Four charged spinless bosons on a sphere around a monopole

Four charged spinless bosons move on a continuous sphere of radius R = 1 bohr, pierced evenly by four flux quanta (all Landau levels, no Zeeman term). In units of R and ħ²/mR², and with kinetic momenta π, H = Σ½πᵢ² + ΣV over six pairs, with V = 1/r along the chord r. E is the lowest level with L = 5.

Bounds are rounded outwards (lower ones down, upper ones up). Gaps come from the printed numbers.

Shells l = 2, 3, 4, 5, … have energies 1, 4, 8, 13, … This symmetry first occurs in the configuration (2)⁴, and has 1, 4, 5, 4, 6, 13, 6, … multiplets at kinetic energies 4, 7, 10, 11, 13, 14, 16, … So r ≤ 2 gives E ≥ 4 + 6 × 0.5 = 7.

In Legendre polynomials 1/r = ΣPₖ and r = 4/3 − (4/5)P₁ − (4/21)P₂ − (4/45)P₃ − (4/77)P₄ − … By exchange symmetry and angular momentum J, that state and the first of some other symmetries have these numbers of pairs.
pair | J | ⟨1/r⟩ = ⟨P₀⟩ + ⟨P₁⟩ + … | ⟨r⟩ | L = 5 | L = 6 | L = 8 | L = 0
(2)², symmetric | 0 | 1 − 2/3 + 2/7 − 1/14 + 1/126 = 5/9 | 20/11 | 0 | 0 | 0 | 14/5
(2)², symmetric | 2 | 1 − 1/3 − 3/49 + 2/49 + 1/441 = 286/441 | 2600/1617 | 3 | 15/7 | 0 | 8/7
(2)², symmetric | 4 | 1 + 4/9 + 4/49 + 1/196 + 1/15876 ≈ 1.5312 | 0.96177 | 3 | 27/7 | 6 | 72/35
For L = 5, first order is 4 + 1 × (1.9456 + 4.5936), so E ≤ 10.540. Bazley's V ≥ Π(ΠV⁻¹Π)⁻¹Π, with Π projecting on this configuration, puts 1/⟨r⟩ for ⟨1/r⟩, giving 4 + 1 × (1.8658 + 3.1192) ≈ 8.985, but the untouched levels start at 7, so only that much is proved.

Projecting V + c on all products under a kinetic cut leaves the others above cut − 6c. For example 1/(V + 3.5) ≈ 0.228 − 0.0368P₁ − 0.0265P₂ − 0.0202P₃ − … Against Rayleigh–Ritz there, relative to the Coulomb shift 5.82:
cut | multiplets | c | lower | upper | gap | time
10 | 5 | 0 | 9.271 | 9.978 | 12% | 20 ms
14 | 20 | 0.6 | 9.511 | 9.898 | 6.6% | 60 ms
19 | 60 | 1.5 | 9.618 | 9.845 | 3.9% | 0.17 s
25 | 143 | 2.5 | 9.662 | 9.828 | 2.9% | 0.51 s
31 | 297 | 3.5 | 9.686 | 9.820 | 2.3% | 2.1 s
At the last cut c = 0 would give 9.622. Altogether 9.686 ≤ E ≤ 9.820. In the trial state's main configurations, the projected (and trial) state has weight 0.887 (0.862) in (2)⁴, 0.102 (0.122) in (2)³(3), 0.006 (0.008) in (2)²(3)², 0.002 (0.003) in (2)²(3)(4) and 0.001 (0.002) in (2)³(4), and its pairs average P₁ ≈ −0.043 (−0.051), P₂ ≈ −0.050 (−0.058) and P₃ ≈ 0.005 (0.001).

The same method encloses those other symmetries' lowest levels.
symmetry | first in | first order | lowest level | against E
L = 6 | (2)⁴ | 4 + 1 × (1.3897 + 5.9061) ≈ 11.296 | [10.23, 10.45] | 0.410 to 0.764 above
L = 8 | (2)⁴ | 4 + 1 × (9.1872) ≈ 13.187 | [11.26, 11.50] | 1.440 to 1.814 above
L = 0 | (2)⁴ | 4 + 1 × (1.5556 + 0.7412 + 3.1499) ≈ 9.447 | [8.94, 9.10] | 0.586 to 0.880 below